A moment hierarchy for spins 3/2 on a polyhedron of 4 triangles and 10 quadrilaterals

All 14 sites have spin s = 3/2. H = Σ J Sᵢ·Sⱼ over 26 bonds:
J = 1 on the path 1–2–…–14, 1–6, 1–13, 2–5, 2–12, 3–10, 4–7, 4–9, 5–7, 6–14, 8–11, 8–14, 10–12, 11–13
It has 2.7×10⁸ states and 8 site symmetries. Enclose its ground-state energy E₀.

Bounds, including those in the coupled state's steps, are rounded outwards (lower ones down, upper ones up). Gaps and percentages come from the printed bounds.

Luttinger–Tisza. As a matrix, J + diag(μ) ⪰ 0 for μ = 3 on {1,3,9,14}, 4 on {2,4,6,8,10,13} and 2 on {5,7,11,12}. Then H + ½Σ μSᵢ² is a sum of squares, and E₀ ≥ −½Σ μ s(s+1) = −½(4×3×3.75 + 6×4×3.75 + 4×2×3.75) ≥ −82.500. With s² instead, unentangled states have ⟨H⟩ ≥ −49.500.

Or split H into solvable pieces and their symmetry images, and add up the minima. S(A) sums the spins on the sites A:
  S₂·S(1,3,5,12) ≥ −(3/2)×(6 + 1) = −10.5; likewise S₈·S(7,9,11,14)
  0.5 S₄·S(3,5,9) ≥ −0.5×(3/2)×(9/2 + 1) = −4.125 [8 images]
  0.25 S(4,5,7)² ≥ 0.25×(1/2)×(3/2) = 0.1875; likewise S(5,6,7)², S(10,11,12)² and S(11,12,13)²
Pairs in several pieces get their full J: 2×0.5 = 1 on 1–6, 4–5, 5–7 (and pairs equivalent by symmetry). Subtract the squares' s(s+1) terms, 3×3.75 = 11.25. So E₀ ≥ −2×10.5 − 8×4.125 + 4×0.1875 − 11.25 = −64.5. Luttinger–Tisza's optimum would make S₂·S(1,3,5,12) ≈ −15.0, below its minimum.

From above, couple spins of sizes a and b to c (a ⊗ b → c), step by step. In a coupled state Sᵢ acts as gᵢS(A) (projection theorem), with g = 1 at first. Joining A to B adds the energy K times the product S(A)·S(B), where K = Σ J gᵢgⱼ over the bonds between them:
  Align S(1,3,5,12) to 6: g = 1/4.
  Align S(7,14) to 3: g = 1/2.
  Align S(8,10,13) to 9/2: g = 1/3.
  S(1,3,5,12) with S₂, 6 ⊗ 3/2 → 9/2: product (24.75 − 42 − 3.75)/2 = −10.5, K = 4×1×(1/4) = 1, energy −10.5; g scales by (42 − 10.5)/24.75 = 14/11 and −3/11.
  S(1,2,3,5,12) with S(7,14), 9/2 ⊗ 3 → 15/2: product (63.75 − 24.75 − 12)/2 = 13.5, K = 1×(7/22)×(1/2) = 7/44, energy 189/88; g scales by (24.75 + 13.5)/63.75 = 3/5 and 2/5.
  S(1,2,3,5,7,12,14) with S₆, 15/2 ⊗ 3/2 → 6: product (42 − 63.75 − 3.75)/2 = −12.75, K = 2×1×(21/110) + 2×1×(1/5) = 43/55, energy −2193/220; g scales by (63.75 − 12.75)/42 = 17/14 and −3/14.
  S(1,2,3,5,6,7,12,14) with S₉, 6 ⊗ 3/2 → 15/2: product (63.75 − 42 − 3.75)/2 = 9, K = 0, energy 0; g scales by (42 + 9)/63.75 = 4/5 and 1/5.
  S(1,2,3,5,6,7,9,12,14) with S₄, 15/2 ⊗ 3/2 → 6: product (42 − 63.75 − 3.75)/2 = −12.75, K = 2×1×(51/275) + 1×(34/175) + 1×(1/5) = 1473/1925, energy < −9.7562; g scales by (63.75 − 12.75)/42 = 17/14 and −3/14.
  S(1…7,9,12,14) with S₁₁, 6 ⊗ 3/2 → 15/2: product (63.75 − 42 − 3.75)/2 = 9, K = 1×(867/3850) = 867/3850, energy 7803/3850; g scales by (42 + 9)/63.75 = 4/5 and 1/5.
  S(1…7,9,11,12,14) with S(8,10,13), 15/2 ⊗ 9/2 → 3: product (12 − 63.75 − 24.75)/2 = −38.25, K = 4×1×(1734/9625)×(1/3) + 3×1×(1156/6125)×(1/3) + 2×1×(34/175)×(1/3) + 3×1×(1/5)×(1/3) > 0.758466, energy < −29.0113.
So E₀ ≤ −10.5 + 189/88 − 2193/220 − 9.7562 + 7803/3850 − 29.0113 < −55.061, with S = 3.

Matrix-product states of spin 3 keeping 10, 30, 100 and 300 multiplets (18 s) certify E₀ ≤ −56.438, −57.070, −57.179 and −57.184. From below, minimize ⟨H⟩ over moments that obey ⟨O†O⟩ ≥ 0 for O in a growing span of operators, and two commutator conditions that any ground state meets. Quadratics are Sᵢ·Sⱼ, Sᵢ×Sⱼ and the symmetric traceless tensors SᵢᵃSⱼᵇ (also with i = j). Gaps are relative to the best trial energy, −57.184:
  the identity and the 14 spins, which is Luttinger–Tisza with the best μ (21 moments, <0.1 s): E₀ ≥ −82.500, gap 44%
  + quadratics on the 26 bonds (216 moments, 0.2 s): E₀ ≥ −58.488, gap 2.3%
  + quadratics on 64 pairs within distance 2 (599 moments, 1 s): E₀ ≥ −57.511, gap 0.57%
  + quadratics on all 91 pairs (649 moments, 1 s): E₀ ≥ −57.351, gap 0.29%
  + ⟨[H, Sᵢ·Sⱼ×Sₖ]⟩ = 0 (649 moments, 1 s): E₀ ≥ −57.344, gap 0.28%
  + ⟨[O†, [H, O]]⟩ ≥ 0 (649 moments, 5 s): E₀ ≥ −57.320, gap 0.24%
  + Sᵢ(Sⱼ·Sₖ) and Sᵢ·Sⱼ×Sₖ on connected sites (4063 moments, 42 s): E₀ ≥ −57.203, gap 0.033%
So −4.0860 ≤ E₀/14 ≤ −4.0845. Entanglement gains at least −49.5 + 57.184 = 7.684, and the enclosure's width, 0.019, is 0.25% of that.

The quadratics gain 25.149 in reaching −57.351. That bound falls to −59.427 (8% of the gain lost) without Sᵢ·Sⱼ, falls to −70.330 (52% of the gain lost) without Sᵢ×Sⱼ and barely changes without the tensors.

Uncertified mean ⟨Sᵢ·Sⱼ⟩ in the last relaxation (trial state in brackets), for 46 of the 91 pairs:
  distance 1: −2.52 (−2.52) on 4 pairs like 1–2, −2.56 (−2.56) on 8 pairs like 1–6, −2.63 (−2.63) on 4 pairs like 2–5, −2.53 (−2.53) on 8 pairs like 4–5, 2.07 (2.08) on 2 pairs like 5–7
  distance 2: 2.09 (2.09) on 2 pairs like 1–3, 2.17 (2.17) on 8 pairs like 1–5
  distance 3: −2.04 (−2.04) on 8 pairs like 1–4
  distance 4: 2.01 (2.01) on 2 pairs like 1–9
The pieces' gap of 13% arises as the trial state's unrounded correlations give S₂·S(1,3,5,12) ≈ −10.29 against −10.5, 0.5 S₄·S(3,5,9) ≈ −3.83 against −4.125 and 0.25 S(4,5,7)² ≈ 1.3 against 0.1875.

With ⟨H⟩ at most the trial energy, quadratics and commutators certify that in any ground state ⟨Sᵢ·Sⱼ⟩, averaged over the 2 pairs like 5–7, is in [1.37, 2.13], out of [−3.75, 2.25]. Likewise 9.5 ≤ S(S+1) ≤ 12.7, so the total spin is 3.